An acceptor in a cubic valence band under uniaxial strain

The Luttinger parameters are γ₁ = 1, γ₂ = 0.05 and γ₃ = 0.2. With spin-3/2 matrices J, in effective atomic units, H = 0.5625p² − 0.05Σ_a p_a²J_a² − 0.2Σ_(a<b) p_ap_b(J_aJ_b + J_bJ_a) + 0.25J_z² − 1/r. Enclose E, the lowest level with F_z = L_z + J_z ≡ 1/2 mod 4 and odd parity, in the 3D continuum.

Bounds, including intermediate ones, are rounded outwards (lower ones down, upper ones up); even an exact value may get a small safety margin. Gaps and percentages come from the printed numbers.

The bands' inverse masses are 0.9 and 1.1 along [001], and 0.6 and 1.4 along [111]. At p = 0 the states J_z = 3/2, 1/2, −1/2, −3/2 have energies 0.5625, 0.0625, 0.0625 and 0.5625, so the lowest edge is E₀ = 0.0625. The kinetic energy is ½p·Gp for a 12×12 matrix G, whose symmetric choice has eigenvalues 0.3838 (×4), 1.016 (×4), 1.5 (×2) and 1.7 (×2). The momenta commute, so −0.25iε_abc J_c + 0.2iε_abc J_c³ can be added to G_ab for free, which makes them 0.6 (×8), 1.5 (×2) and 2.1 (×2).

The kinetic energy is at least 0.2995p², and the sector's lowest Coulomb level has n = 2, so E ≥ −1/(2·0.599·2²) + 0.0625 ≥ −0.1462. From above, the trial function r e^(−λr) with nℓ, m, spin = 2p, 1, −1/2 has ⟨H⟩ = 0.49λ² − 0.5λ + 0.0625, and λ = 0.51 gives E ≤ −0.0650.

To prove E ≥ ε, show that H − ε has no negative eigenvalue. For a share t of the kinetic energy, write H − ε = [t(p² + λ²)/2 − 1/r] + W. The bracket is diagonal in the Sturmians, which are Coulomb functions with the common exponent λ and ⟨1/r⟩ = 1. Its entries are tλn − 1, with n = radial nodes + ℓ + 1, so only the first few are negative. W is a sum of squares ‖Xψ‖². Projecting each Xψ on a few Sturmians can only lower it, and leaves a finite matrix (Bazley–Fox).

Now every square is projected on n ≤ N + 1 and ℓ ≤ max ℓ + 1. The upper bound is Rayleigh–Ritz's on n ≤ N, with its own λ, and both are checked in interval arithmetic.
N | max ℓ | functions | λ | t | lower | upper | gap/binding | seconds, given λ
2 | 1 | 3 | 0.7 | 0.59 | −0.087 | −0.0660 | 0.16 | 0.06
3 | 2 | 6 | 0.7 | 0.55 | −0.0737 | −0.0673 | 0.048 | 0.05
4 | 3 | 16 | 0.8 | 0.41 | −0.07149 | −0.07017 | 0.0099 | 0.05
6 | 5 | 47 | 1 | 0.26 | −0.070820 | −0.070686 | 0.0010 | 0.05
8 | 6 | 89 | 1 | 0.26 | −0.070752 | −0.0707192 | 2.5e-4 | 0.07
11 | 7 | 212 | 1.2 | 0.18 | −0.0707313 | −0.07072706 | 3.2e-5 | 0.1
15 | 8 | 356 | 1.5 | 0.11 | −0.07072816 | −0.07072760 | 4.2e-6 | 0.3
19 | 9 | 690 | 1.5 | 0.11 | −0.07072778 | −0.07072765 | 9.8e-7 | 1
The binding energy obeys 0.13322765 ≤ E₀ − E ≤ 0.13322778, and relative gaps use its lower end. The earlier lower bound falls short of the best upper one by 57% (G's least eigenvalue).

At N = 11 and ε = −0.0707313, W = ½p·(G − 0.18)p + diag(0.5036313, 0.0036313, 0.0036313, 0.5036313).

Keeping only the lowest angular momenta, at N = 11 and the same λ, with t searched afresh:
max ℓ | its weight in ψ at N = 19 (uncertified) | lower | upper
1 | 0.9950 | −0.094 | −0.0675
3 | 0.0049 | −0.070768 | −0.070698
5 | 5.9e-5 | −0.0707327 | −0.0707263

The best Ritz function's moments (uncertified), with the first trial's in brackets, are ⟨1/r⟩ ≈ 0.275 (0.255), ⟨r⟩ ≈ 4.59 (4.90), ⟨p²⟩ ≈ 0.307 (0.260), ⟨J_z⟩ ≈ −0.484 (−0.500) and ⟨J_z²⟩ ≈ 0.268 (0.250).

Other levels, bounded the same way:
sector | level | lower | upper | level − E ≥ | ≤
F_z ≡ 3/2 mod 4, even | 1 | −0.0448 | −0.0428 | 0.0259 | 0.0280
F_z ≡ 1/2 mod 4, even | 1 | −0.47413 | −0.47390 | −0.40341 | −0.40317
F_z ≡ 3/2 mod 4, odd | 1 | −0.07107 | −0.07106 | −0.00035 | −0.00033

The sector's lowest level of H + gJ_z² is concave in g, and its slope is the mean ⟨J_z²⟩. So the chords between lower bounds at ±g and E ≤ −0.07072765 enclose that mean.
g | lower at g | lower at −g | mean ≥ | ≤
0.07 | −0.05222201 | −0.08988133 | 0.2643 | 0.2737
0.007 | −0.06885606 | −0.07260553 | 0.26737 | 0.26827
0.0008 | −0.07051357 | −0.07094206 | 0.26760 | 0.26802